Delsarte–Yudin bounds for 56 axes on ℝP² with the frame potential (1 − r²)¹⁶

N = 56 undirected axes in ℝ³ act as classical particles. Two at an angle θ have the distance r = sin θ. The energy E sums (1 − r²)¹⁶ over all 1540 pairs, and E₀ is its minimum.

Bounds are rounded outwards (lower ones down, upper ones up). Gaps come from the printed bounds, and shares of the gap are rounded so that they add up.

With t = cos²θ, a pair has f(t) = t¹⁶. The zonal polynomials of ℝP² are P₁ = (3t − 1)/2, P₂ = (35t² − 30t + 3)/8, P₃ = (231t³ − 315t² + 105t − 5)/16, P₄ = (6435t⁴ − 12012t³ + 6930t² − 1260t + 35)/128, P₅ = (46189t⁵ − 109395t⁴ + 90090t³ − 30030t² + 3465t − 63)/256, … By the addition theorem, each structure factor S_k = 1 + (1/28) Σ_pairs P_k(t) is a sum of squares. For h = Σ c_k P_k,
E = 1568 c₀ − 28 h(1) + Σ_pairs (f − h) + 28 Σ_(k≥1) c_k S_k,
so E₀ ≥ 1568 c₀ − 28 h(1) if h ≤ f and c₁, c₂, … ≥ 0.

Where should h touch f? The uniform moments are ⟨t^j⟩ = 1/3, 1/5, 1/7, 1/9, 1/11, 1/13, 1/15, 1/17, 1/19, … If S₁ to S_m vanished, a particle's 55 partners would have Σ t^j = 56⟨t^j⟩ − 1 = 53/3, 51/5, 7, 47/9, 45/11, 43/13, 41/15, 39/17, 37/19, … up to j = m. Rule m, the Gauss or Radau quadrature for these sums, puts w partners at each root t of a polynomial. As f's derivatives are nonnegative, its Hermite interpolant there is an h ≤ f. Each has c_k ≥ 0, and proves E₀ ≥ 28 Σ w f. The last column is the rule's own 1 + Σ w P_(m+1)(t), which no real configuration can make negative. All entries are calculated from the unrounded t and w.
m | polynomial | t (w) | f(t) | lower bound | S_(m+1)
1 | 165t − 53 | 0.321 (55) | 1.284×10⁻⁸ | 1×10⁻⁵ | −20
2 | t(265t − 153) | 0 (24.4), 0.577 (30.6) | 0, 0.0001525 | 0.1 | −16
3 | 875t² − 720t + 69 | 0.111 (35.75), 0.712 (19.25) | 5.1×10⁻¹⁶, 0.004374 | 2.3 | −13
4 | t(207t² − 220t + 45) | 0 (15.55), 0.276 (26.19), 0.786 (13.26) | 0, 1.164×10⁻⁹, 0.02137 | 7.9 | −11
5 | 1353t³ − 1755t² + 555t − 25 | 0.054 (25.48), 0.414 (19.71), 0.829 (9.81) | 5.0×10⁻²¹, 7.414×10⁻⁷, 0.05015 | 13.78 | −9.3
6 | t(2145t³ − 3267t² + 1395t − 145) | 0 (11.3), 0.154 (20.67), 0.515 (15.27), 0.855 (7.75) | 0, 9.661×10⁻¹⁴, 2.426×10⁻⁵, 0.08112 | 17.62 | −7.3
7 | 6435t⁴ − 11154t³ + 5940t² − 990t + 25 | 0.031 (19.35), 0.251 (16.83), 0.583 (12.24), 0.869 (6.57) | 5.7×10⁻²⁵, 2.539×10⁻¹⁰, 0.0001773, 0.1050 | 19.388 | −4.7
8 | t(60775t⁴ − 115830t³ + 72072t² − 16170t + 945) | 0 (8.48), 0.089 (16.17), 0.323 (13.9), 0.620 (10.41), 0.874 (6.05) | 0, 1.5×10⁻¹⁷, 1.418×10⁻⁸, 0.0004710, 0.1166 | 19.898 | −0.57
9 | 508079t⁵ − 984555t⁴ + 630630t³ − 150150t² + 10395t − 63 | 0.007 (10.6), 0.103 (14.73), 0.331 (13.41), 0.622 (10.24), 0.875 (6.02) | 1.6×10⁻³⁵, 1.5×10⁻¹⁶, 2.123×10⁻⁸, 0.0005052, 0.1173 | 19.917 | 9.8
At m = 10, the rule has a root outside (0, 1). Rule 9 has S₁₁ = 0.34, S₁₂ = −4.3, S₁₃ = 3.3, S₁₄ = −2.0, S₁₅ = 2.6.

For an explicit h of degree 4, round the nodes to 0, 0.3, 0.3, 0.8, 0.8 (doubled where h is tangent). Calculated unrounded and shown to 4 decimals (or to one digit where that would give 0), f's divided differences are
order 0: 0, 4×10⁻⁹, 4×10⁻⁹, 0.0281, 0.0281
order 1: 1×10⁻⁸, 2×10⁻⁷, 0.0563, 0.5629
order 2: 7×10⁻⁷, 0.1126, 1.0133
order 3: 0.1407, 1.8014
order 4: 2.0759
h = (1×10⁻⁸)t + (7×10⁻⁷)t(t − 0.3) + 0.1407t(t − 0.3)² + 2.0759t(t − 0.3)²(t − 0.8)
= −0.1368t + 1.0988t² − 2.7655t³ + 2.0759t⁴
= 0.0097 + 0.0585 P₁ + 0.086 P₂ + 0.0768 P₃ + 0.0413 P₄.
Here f − h = t(t − 0.3)²(t − 0.8)² f⁽⁵⁾(ξ)/120 ≥ 0, h(1) = 0.272 and E₀ ≥ 7.

Rule 9 violates S₁₂ ≥ 0. Linear programs go further, with h ≤ f proved in interval arithmetic.
degree | k > 9 held at S_k ≈ 0 | nearest shells t (w) with w ≥ 0.01, uncertified | lower bound | next S_k ≤ −0.002 (k ≤ 28) | seconds
12 | 11, 12 | 0.352 (11.47), 0.626 (9.94), 0.875 (5.98) | 19.938 | S₁₃ = −4.1 | 0.09
13 | 11, 12, 13 | 0.422 (5.52), 0.634 (9.27), 0.876 (5.93) | 19.962 | S₁₄ = −3.7 | 0.07
14 | 11, 12, 13, 14 | 0.508 (4.1), 0.646 (7.89), 0.876 (5.87) | 19.980 | S₁₅ = −2.8 | 0.1
15 | 11, 12, 13, 14, 15 | 0.557 (5.19), 0.66 (6.01), 0.876 (5.82) | 19.989 | S₁₆ = −1.2 | 0.1
28 | 11, 12, 13, 14, 15, 16, 19, 22, 23, 24, 25, 28 | 0.573 (5.79), 0.668 (5.07), 0.877 (5.81) | 19.992 | – | 0.2

The best of 1000 numerical descents has, numerically, the point group Ci, 56 inequivalent sites and the Delaunay coordinations 5 (×6), 6 (×50), with t from 2×10⁻⁷ to 0.904. Its verified energy gives 19.992 ≤ E₀ ≤ 20.135. Relative to the upper bound, the gap is 100% at degree 1, 100% at 2, 89% at 3, 61% at 4, 32% at 5, 12% at 6, 3.7% at 7, 1.2% at 8, 1.1% at 9, 0.98% at 12, 0.86% at 13, 0.77% at 14, 0.73% at 15 and 0.71% at 28.

Of the remaining gap of 0.143, Σ (f − h) supplies 38.4% (all shares are uncertified, and from unrounded values). Here the trial's pairs are assigned to the relaxed optimum's nearest shell in t, for the first 7 of 11:
r | partners, relaxed | partners, trial | share of gap
0.351 | 5.81 | 5.89 | 35.6%
0.577 | 5.07 | 4.93 | 2.6%
0.653 | 5.79 | 6.04 | 0.2%
0.774 | 0.89 | 2.71 | under 0.1%
0.810 | 8.67 | 5.61 | under 0.1%
0.871 | 4.80 | 5.86 | under 0.1%
0.928 | 2.81 | 4.14 | under 0.1%
The S_k supply 61.6%, with 15.4% from those that the next table leaves out. Forbidding P_k at degree 28 adds the last column to the relative gap. A 0 means zero within the solvers' tolerance.
k | c_k | relaxed S_k | trial S_k | share of gap | loss
1 | 0.128 | 0 | 0.00066 | 1.7% | 99%
2 | 0.185 | 0 | 0.00040 | 1.5% | 99%
7 | 0.0200 | 0 | 0.010 | 4.0% | 9.6%
8 | 0.00478 | 0 | 0.063 | 5.9% | 2.6%
9 | 0 | 1.3 | 2.6 | 0% | 0
10 | 0 | 7.1 | 4.3 | 0% | 0
11 | 0.00106 | 0 | 0.93 | 19.2% | 0.24%
12 | 0.00159 | 0 | 0.21 | 6.6% | 0.20%
13 | 0.00139 | 0 | 0.27 | 7.3% | 0.15%

No slack term can exceed the gap, so a ground state has S₁ ≤ 0.143/(28c₁) ≤ 0.040.